Is there a gap in a qutrit chain with the moves 01 ↔ 22 and 10 ↔ 12?

Each site of an infinite chain has the states |0⟩, |1⟩, |2⟩, and H = Σhᵢ, where hᵢ acts on 2 consecutive sites as P₁ + P₂ + P₃, with orthogonal projectors on
P₁: 3|01⟩ − |22⟩
P₂: 2|10⟩ − |12⟩
P₃: the span of |02⟩, |20⟩
Bound Δ, the infimum of the positive spectrum over all finite defects and domain walls between zero-energy states.

All bounds are rounded outwards (lower ones down, upper ones up). The percentage width comes from the printed bounds.

Up to period 3, the repeating patterns on which no term acts are 0 and 1.

Upper bounds. H maps a finite defect in such patterns only to other shapes and positions of it, and any positive level among these is at least Δ. A search of hundreds of defects for low levels gave these examples:
- …000 111… and …000 22 111… form a closed class, which stays in place. On it 10H = [[9,−3], [−3,11]]. Here the lowest level is (10 − √10)/10 ≤ 0.6838.
- …111 000… and …111 2 000… form a closed class, which stays in place. On it 5H = [[4,−2], [−2,6]]. Here the lowest level is (5 − √5)/5 ≤ 0.5528.
- …111 0 111…, …111 2 111…, …111 22 111… and …111 02 111… form a closed class, which stays in place. On it 10H = [[17,−4,−3,0], [−4,2,0,0], [−3,0,3,−4], [0,0,−4,18]]. Here the lowest level is (10 − 3√10)/10 ≤ 0.0513168.

On 3 sites, h₁+h₂ splits the strings on which it acts into connected classes:
001 022: [[9,−3], [−3,11]]/10, characteristic polynomial 10x² − 20x + 9, eigenvalues (10 − √10)/10, (10 + √10)/10
002 (and 2 more with this spectrum): 1
010 012 201 220 222: [[17,−4,0,−3,0], [−4,11,0,0,−3], [0,0,19,0,−3], [−3,0,0,11,0], [0,−3,−3,0,2]]/10, characteristic polynomial (x − 2)(5000x⁴ − 20000x³ + 25450x² − 10900x + 531), eigenvalues 0.0556, 0.865, 1.13, 1.94, …
011 221 (and 2 more with this spectrum): [[9,−3], [−3,1]]/10, eigenvalues 0, 1
020 (and 1 more with this spectrum): 2
100 120: [[4,−2], [−2,6]]/5, characteristic polynomial 5x² − 10x + 4, eigenvalues (5 − √5)/5, (5 + √5)/5
101 102 121 122: [[17,0,−4,−3], [0,18,0,−4], [−4,0,2,0], [−3,−4,0,3]]/10, characteristic polynomial (5x − 1)(5x − 9)(10x² − 20x + 1), eigenvalues (10 − 3√10)/10, 1/5, 9/5, (10 + 3√10)/10

Lower bounds. Let εₘ be the least nonzero level of m consecutive terms with open ends. Terms more than 1 apart commute, so their products are ≥ 0, and ‖h‖ ≤ 1. Squaring the block and adding its translates, as Knabe did, then gives Δ ≥ (mεₘ − 1)/(m − 1), which no length below makes positive. More flexibly, a semidefinite program makes Σᵢⱼhᵢhⱼ/(m − |i − j|) − γΣhᵢ/m + Y⊗1 − 1⊗Y ≥ 0 on the block, where Y acts on the excited states of m − 1 terms, within each class of strings that they connect. Over all translates Y cancels and only distant products are missing, so H² ≥ γH and Δ ≥ γ.
m | largest matrix | εₘ ≥ | in the class of | unknowns in Y | γ | seconds
2 | 5 | 0.0513 | 101 | 4 | fails (≈ −0.33) | 0.03
3 | 15 | 0.0513 | 1011 | 39 | 0.0513166 | 0.1
4 | 45 | 0.0513 | 01101 | – | not run | 0.04
5 | 135 | 0.0513 | 011011 | – | not run | 0.1
6 | 405 | 0.0513 | 0110110 | – | not run | 0.4

What mattered at m = 3. Each version of that inequality is limited by a worst block state (uncertified), whose products at distance 0, 1, … add up to about the best γ, in units of its energy. With Y = 0 it has 17, 50, 33% of its energy on successive terms (averaged over degenerate states), whereas Y forces equal shares.
version | % of its energy in the leading parts of h | products by distance | γ
Y = 0 | P₂: 50, P₃: 31, P₁: 19 | 1.000, −1.423, ≈0 | none
no products beyond distance 1 | P₃: 42, P₁: 33, P₂: 25 | 1.000, −1.079 | none
full | P₂: 50, P₃: 31, P₁: 19 | 1.0000, −0.9487, ≈0 | 0.0513166

So 0.0513166 ≤ Δ ≤ 0.0513168, a width of under 0.001% of the upper bound.